Order of two Bloch levels at X in a rectangular lattice with plane group pg

A particle in the infinite continuum has H = −∇² + V, with

V = 0.5 C₁ − 0.8 C₂ − 0.4 C₃
C₁ = cos x
C₂ = sin x cos y
C₃ = cos x sin 2y

The coordinates are the phases bᵢ·r of the cell's reciprocal basis, so ∇² = ∂x² + 0.5∂y², with energies in units of ħ²b₁²/2m. Reciprocal vectors G = (h, j) have integer entries, and |G|² = h² + 0.5j².

At Bloch vector k = (1/2, 0), sector A is odd under (x, y) → (−x, y + π). Sector B is even under (−x, y + π). Bound their lowest levels, E_A and E_B, and Δ = E_B − E_A.

Bounds are rounded outwards (lower ones down, upper ones up). Percentages, and bounds on Δ for this V, come from the printed numbers.

Term by term V ≥ −(0.5×1 + 0.8×1 + 0.4×1) = −1.7, and subdividing the cell proves V ≥ v = −1.1.

Sector A has symmetrized waves of kinetic energy 0.25, 0.75, 0.75, …, of which twelve are needed.

function | kinetic energy t | mean square
f₁ = sin(x/2) | 0.25 | 1/2
f₂ = cos(x/2) cos y | 0.75 | 1/4
f₃ = cos(x/2) sin y | 0.75 | 1/4
f₄ = sin(3x/2) | 2.25 | 1/2
f₅ = sin(x/2) sin 2y | 2.25 | 1/4
f₆ = sin(x/2) cos 2y | 2.25 | 1/4
f₇ = cos(3x/2) cos y | 2.75 | 1/4
f₈ = cos(3x/2) sin y | 2.75 | 1/4
f₉ = sin(3x/2) sin 2y | 4.25 | 1/4
f₁₀ = sin(3x/2) cos 2y | 4.25 | 1/4
f₁₁ = cos(x/2) sin 3y | 4.75 | 1/4
f₁₂ = cos(3x/2) sin 3y | 6.75 | 1/4

C₁f₁ = −(1/2) f₁ + (1/2) f₄
C₂f₁ = (1/2) f₂ − (1/2) f₇
C₃f₁ = −(1/2) f₅ + (1/2) f₉
Vf₁ = −0.25 f₁ − 0.4 f₂ + 0.25 f₄ + 0.2 f₅ + 0.4 f₇ − 0.2 f₉
C₁f₂ = (1/2) f₂ + (1/2) f₇
C₂f₂ = (1/4) f₁ + (1/4) f₄ + (1/4) f₆ + (1/4) f₁₀
C₃f₂ = (1/4) f₃ + (1/4) f₈ + (1/4) f₁₁ + (1/4) f₁₂
Vf₂ = −0.2 f₁ + 0.25 f₂ − 0.1 f₃ − 0.2 f₄ − 0.2 f₆ + 0.25 f₇ − 0.1 f₈ − 0.2 f₁₀ − 0.1 f₁₁ − 0.1 f₁₂

So f₁ has energy θ = 0.25 − 0.25 = 0, and squared couplings (after normalization) w₂ = 0.4²/2 = 0.08, w₄ = 0.25² = 0.0625, w₅ = 0.2²/2 = 0.02, w₇ = 0.4²/2 = 0.08 and w₉ = 0.2²/2 = 0.02. Orthogonal to f₁ and f₂, H ≥ t + v ≥ 0.75 − 1.1 = −0.35. So E = −0.361 is a lower bound if the Schur complement of H − E on f₁ and f₂ is nonnegative. Each other function lowers that by at most the product of its couplings over t + v − E, which leaves 1/2 × [[a, b], [b, c]], with
a = 0.361 − 0.0825/1.511 − 0.08/2.011 − 0.02/3.511 ≥ 0.2609
c = 0.6805 − 0.005/0.011 − 0.06/1.511 − 0.03625/2.011 − 0.02/3.511 − 0.005/4.011 − 0.005/6.011 ≥ 0.1604
|b| = |−0.2 + 0.05/1.511 − 0.05/2.011| ≤ 0.1918
As a > 0 and ac ≥ b², E_A ≥ −0.361. From above, f₁ + u f₂ has energy (−0.4 u + 0.5 u²)/(1 + 0.5 u²), and u = 0.37 gives E_A ≤ −0.074.

Sector B starts at t = 0.25, 0.75, 0.75, …, of which twelve are needed.

function | t | mean square
g₁ = cos(x/2) | 0.25 | 1/2
g₂ = sin(x/2) sin y | 0.75 | 1/4
g₃ = sin(x/2) cos y | 0.75 | 1/4
g₄ = cos(3x/2) | 2.25 | 1/2
g₅ = cos(x/2) cos 2y | 2.25 | 1/4
g₆ = cos(x/2) sin 2y | 2.25 | 1/4
g₇ = sin(3x/2) sin y | 2.75 | 1/4
g₈ = sin(3x/2) cos y | 2.75 | 1/4
g₉ = cos(3x/2) cos 2y | 4.25 | 1/4
g₁₀ = cos(3x/2) sin 2y | 4.25 | 1/4
g₁₁ = sin(x/2) sin 3y | 4.75 | 1/4
g₁₂ = sin(3x/2) sin 3y | 6.75 | 1/4

C₁g₁ = (1/2) g₁ + (1/2) g₄
C₂g₁ = (1/2) g₃ + (1/2) g₈
C₃g₁ = (1/2) g₆ + (1/2) g₁₀
Vg₁ = 0.25 g₁ − 0.4 g₃ + 0.25 g₄ − 0.2 g₆ − 0.4 g₈ − 0.2 g₁₀
C₁g₃ = −(1/2) g₃ + (1/2) g₈
C₂g₃ = (1/4) g₁ − (1/4) g₄ + (1/4) g₅ − (1/4) g₉
C₃g₃ = −(1/4) g₂ + (1/4) g₇ − (1/4) g₁₁ + (1/4) g₁₂
Vg₃ = −0.2 g₁ + 0.1 g₂ − 0.25 g₃ + 0.2 g₄ − 0.2 g₅ − 0.1 g₇ + 0.25 g₈ + 0.2 g₉ + 0.1 g₁₁ − 0.1 g₁₂

Here θ = 0.25 + 0.25 = 0.5, and w₃ = 0.4²/2 = 0.08, w₄ = 0.25² = 0.0625, w₆ = 0.2²/2 = 0.02, w₈ = 0.4²/2 = 0.08 and w₁₀ = 0.2²/2 = 0.02. Keeping g₁ and g₃, with E = −0.367 below 0.75 − 1.1:
a = 0.867 − 0.0825/1.517 − 0.08/2.017 − 0.02/3.517 ≥ 0.7672
c = 0.4335 − 0.005/0.017 − 0.06/1.517 − 0.03625/2.017 − 0.02/3.517 − 0.005/4.017 − 0.005/6.017 ≥ 0.074
|b| = |−0.2 − 0.05/1.517 + 0.05/2.017| ≤ 0.2082
As a > 0 and ac ≥ b², E_B ≥ −0.367. From above, g₁ + u g₃ has energy (0.5 − 0.4 u + 0.25 u²)/(1 + 0.5 u²), and u = 1.4 gives E_B ≤ 0.218.

So far −0.293 ≤ Δ ≤ 0.579, which leaves the order open. Now let P project on a sector's n functions of least kinetic energy, listed above or not. Ritz's upper bound ignores the rest. Schur's lower bound keeps the couplings to them, but lowers V to −1.1 among them. Aronszajn's lowers W = V + 1.1 ≥ 0 to WP(PWP)⁻¹PW, and also bounds the second level, which Temple's inequality needs.

sector | n | Ritz (upper) | Schur | Aronszajn | Temple | (upper − best lower)/splitting | time
A | 1 | 0.00 | −0.54 | −0.45 | no bound | 178% | 3 ms
A | 3 | −0.075 | −0.182 | −0.168 | −0.310 | 37% | 4 ms
A | 8 | −0.1391 | −0.1478 | −0.1473 | −0.1706 | 3.2% | 3 ms
A | 21 | −0.145659 | −0.145715 | −0.145713 | −0.146210 | 0.021% | 5 ms
A | 47 | −0.14570911 | −0.14570912 | −0.14570912 | −0.14570921 | 3.9×10⁻⁶% | 7 ms
B | 1 | 0.50 | −0.45 | −0.39 | no bound | 351% | 4 ms
B | 3 | 0.21 | 0.03 | 0.06 | −1.22 | 59% | 3 ms
B | 8 | 0.122 | 0.103 | 0.104 | −0.074 | 7.1% | 4 ms
B | 21 | 0.107601 | 0.107559 | 0.107560 | 0.106277 | 0.016% | 4 ms
B | 47 | 0.10756285 | 0.10756283 | 0.10756283 | 0.10756242 | 7.9×10⁻⁶% | 8 ms

Hence 0.25327194 ≤ Δ ≤ 0.25327197, and A is lower. Among all the levels at this k (uncertified), E_A is band 1 and E_B is band 2.

First-order perturbation theory gives Δ = 0.5. Second order gives 0 − 0.08/0.5 − 0.0825/2 − 0.08/2.5 − 0.02/4 ≈ −0.2383 for A, which is provably too low, by about 37% of |Δ|. For B it gives 0.5 − 0.08/0.5 − 0.0825/2 − 0.08/2.5 − 0.02/4 ≈ 0.2618, which is provably too high, by about 61% of |Δ|.

With λV in place of V, second order predicts Δ ≈ 0.5 λ.

λ | predicted | certified Δ
−1 | −0.500 | [−0.254, −0.253]
0.25 | 0.125 | [0.119, 0.120]
0.5 | 0.250 | [0.207, 0.208]
1 | 0.500 | [0.253, 0.254]
2 | 1.00 | [0.194, 0.195]
4 | 2.00 | [0.0896, 0.0897]